The Neumann gap of a polyomino of 17 squares

· · A · · · ·
· · B · · · ·
C D E F G · ·
H · · I J K L
M · · N O P ·
· · · · Q · ·

With ∂ψ/∂n = 0 on the boundary of these 17 unit squares, the continuum −∇² has λ₁ = 0. Bound λ₂. Where does the comparison with a graph lose?

Bounds are rounded outwards (lower ones down, upper ones up). Widths come from the printed bounds.

Let m be the mean of ψ on a square. Over adjacent pairs, Σ(m − m′)² ≤ ∫|∇ψ|², and the variance within the squares is at most ∫|∇ψ|²/π². Adding the variances between and within them gives 1/λ₂ ≤ 1/a + 1/π², where a is the gap of the squares' graph Laplacian.

Dropping IJ, NO and OP leaves a tree. Join every pair of squares by its path. By Cauchy–Schwarz, 17/a is at most the largest total length of the paths through one link.

link | smaller side | sizes | each side's summed distances to it | total length
FG | GJKLOPQ | 7, 10 | 14, 23 | 7×10 + 10×14 + 7×23 = 371
EF | ABCDEHM | 7, 10 | 13, 24 | 7×10 + 10×13 + 7×24 = 368
GJ | JKLOPQ | 6, 11 | 8, 33 | 6×11 + 11×8 + 6×33 = 352
DE | CDHM | 4, 13 | 6, 37 | 4×13 + 13×6 + 4×37 = 278
CD | CHM | 3, 14 | 3, 50 | 3×14 + 14×3 + 3×50 = 234
JK | KLP | 3, 14 | 2, 47 | 3×14 + 14×2 + 3×47 = 211
CH | HM | 2, 15 | 1, 64 | 2×15 + 15×1 + 2×64 = 173
JO | OQ | 2, 15 | 1, 49 | 2×15 + 15×1 + 2×49 = 143
BE | AB | 2, 15 | 1, 44 | 2×15 + 15×1 + 2×44 = 133
FI | IN | 2, 15 | 1, 41 | 2×15 + 15×1 + 2×41 = 127
HM | M | 1, 16 | 0, 79 | 16 + 79 = 95
OQ | Q | 1, 16 | 0, 64 | 16 + 64 = 80
KL | L | 1, 16 | 0, 62 | 16 + 62 = 78
KP | P | 1, 16 | 0, 62 | 16 + 62 = 78
AB | A | 1, 16 | 0, 59 | 16 + 59 = 75
IN | N | 1, 16 | 0, 56 | 16 + 56 = 72

So a ≥ 17/371 and λ₂ ≥ 0.0456. The full Laplacian has the diagonal (1, 2, 2, 2, 3, 3, 2, 2, 3, 4, 3, 1, 1, 2, 4, 2, 1). With 0.0881 taken off it, the pivots are 0.912, 0.815, 1.91, 1.39, 0.965, 1.88, 1.38, 0.932, 2.08, 2.18, 2.45, 0.504, −0.293, 1.46, 2.52, 0.532, 0.0016. Only M's is negative, so a > 0.0881 and λ₂ ≥ 0.0873. From above, try a bilinear ψ with these corner values:

  ·   ·   7   7   ·   ·   ·   ·
  ·   ·   6   7   ·   ·   ·   ·
 18  15   8   3  −5  −7   ·   ·
 20  17   9  −2  −6  −9 −12 −13
 22  23   ·  −8  −9 −11 −12 −13
 24  24   · −10 −11 −12 −12   ·
  ·   ·   ·   · −12 −12   ·   ·

Summed from A to Q, ∫|∇ψ|² = (4 + 66 + 78 + 352 + 444 + 286 + 52 + 118 + 168 + 76 + 34 + 6 + 16 + 30 + 28 + 4 + 4)/6 = 883/3, ∫ψ² = (1642 + 1320 + 11064 + 5578 + 942 + 364 + 1666 + 15184 + 1488 + 2794 + 4372 + 5628 + 19468 + 3264 + 4174 + 4972 + 4972)/36 = 22223/9 and ∫ψ = −3/4. Without its mean, ψ gives λ₂ ≤ 0.120. On triangles of diameter h, Crouzeix–Raviart elements with Liu's correction, and conforming linear ones, give these lower and upper bounds:

h | edges | lower | upper | width/upper | time
1 | 117 | 0.095 | 0.121 | 21% | 7 ms
1/2 | 438 | 0.102 | 0.113 | 9.7% | 10 ms
1/4 | 1692 | 0.1050 | 0.1091 | 3.8% | 30 ms
1/8 | 6648 | 0.1061 | 0.1078 | 1.6% | 0.2 s (also bounding λ₃ to λ₆)

Test each step on an accurate normalized trial state, of energy 0.1070 (uncertified). Its Σ(m − m′)² is 0.0889, which is 83% of that energy. Its means carry 99.2% of the norm, and their Rayleigh quotient on the graph is 0.0896, against a ≈ 0.0882. The largest jumps in m are 0.15 at DE, 0.15 at EF, 0.11 at CD and 0.079 at FI.